Delsarte–Yudin and Cohn–Woo three-point bounds for 20 axes on ℝP⁶ with the logarithmic repulsion −ln r

N = 20 undirected axes in ℝ⁷ act as classical particles. Two at an angle θ have the distance r = sin θ. The energy E sums −ln r over all 190 pairs, and E₀ is its minimum.

Bounds are rounded outwards (lower ones down, upper ones up). The percentages that pairs and triples leave or close come from the printed bounds.

With t = cos²θ, a pair has f(t) = −½ ln(1 − t). The zonal polynomials of ℝP⁶ are P₁ = (7t − 1)/6, P₂ = (33t² − 18t + 1)/16, P₃ = (143t³ − 143t² + 33t − 1)/32, P₄ = (4199t⁴ − 6188t³ + 2730t² − 364t + 7)/384, … By the addition theorem, each structure factor S_k = 1 + (1/10) Σ_pairs P_k(t) is a sum of squares. For h = Σ c_k P_k,
E = 200 c₀ − 10 h(1) + Σ_pairs (f − h) + 10 Σ_(k≥1) c_k S_k,
so E₀ ≥ 200 c₀ − 10 h(1) if h ≤ f and c₁, c₂, … ≥ 0.

Where should h touch f? The uniform moments are ⟨t^j⟩ = 1/7, 1/21, … If S₁ to S_m vanished, a particle's 19 partners would have Σ t^j = 20⟨t^j⟩ − 1 = 13/7, −1/21, … up to j = m. Rule m, the Gauss or Radau quadrature for these sums, puts w partners at each root t of a polynomial. As f's derivatives are nonnegative, its Hermite interpolant there is an h ≤ f. Each has c_k ≥ 0, and proves E₀ ≥ 10 Σ w f. The last column is the rule's own 1 + Σ w P_(m+1)(t), which no real configuration can make negative. All entries are calculated from the unrounded t and w.
m | polynomial | t (w) | f(t) | lower bound | S_(m+1)
1 | 133t − 13 | 0.098 (19) | 0.05143 | 9.7714 | 0.47
At m = 2, the rule has a root outside (0, 1). Rule 1 has S₃ = 1.6, S₄ = 0.61, S₅ = 1.2, S₆ = 0.97, S₇ = 0.94, and nothing negative up to k = 12, so by duality those degrees add nothing.

The tangent at t = 0.1 is, to 6 decimals,
h = 0.05268 + 0.555556(t − 0.1)
= −0.002875 + 0.555556t
= 0.07649 + 0.47619 P₁.
Here f − h = (t − 0.1)² f⁽²⁾(ξ)/2 ≥ 0, h(1) = 0.55268 and E₀ ≥ 9.771.

Rule 1 needs equiangular axes with Σ_z (x·z)(z·y) = (20/7) x·y. Among the 18 triangles on a pair, positive minus negative products of cosines would number (6/7)/√t = 2.7416, so 10.3708 would be positive, which isn't an integer. About one particle, each of its partners would see others at azimuthal cosines 0.238 (×10.371), −0.455 (×7.629), so (from the unrounded values) their structure factors on S⁵ would start 0, 0, 0.68, 0.39, 1.74, 1.55.

For three distinct particles x, y, z let u = x·y, v = x·z, p = y·z − uv and q = (1 − u²)(1 − v²). The zonal polynomials of the azimuths about x become Q₀ = 1, Q₁ = p, Q₂ = (6p² − q)/5, Q₃ = (8p³ − 3pq)/5, Q₄ = (80p⁴ − 48p²q + 3q²)/35, Q₅ = (24p⁵ − 20p³q + 3pq²)/7, … Averaged over triples, for i, j of the parity of k, M_k[i, j] = 18⟨u^i v^j Q_k⟩ + ⟨u^(i+j) (1 − u²)^k⟩ is positive semidefinite, by the same addition theorem, and the Gram determinant requires q ≥ p². A semidefinite program adds this up to total degree D, and interval arithmetic verifies its bound (D = 20 lost precision and is left out).
D | moments | nearest shells t (w) with w > 0.06, uncertified | lower bound | seconds
8 | 14 | 0.1 (19) | no gain | 0.2
12 | 33 | 0.1 (19) | no gain | 0.4
16 | 63 | 0.1 (19) | no gain | 0.97

The best of 1000 numerical descents has, numerically, the same distances around every particle. Its pairs lie at t = 0.082 (×120), 0.091 (×40), 0.169 (×30), where f = 0.04293, 0.04795, 0.09241 (at the unrounded t). Its verified energy gives 9.7714 ≤ E₀ ≤ 9.8413. Random positions average 17.135, so the correlation energy (the amount that the upper bound saves) is 7.294. Pairs alone leave 0.96% of the correlation energy. Triples close 0% of that at D = 8, 0% at D = 12 and 0% at D = 16, leaving 0.96%.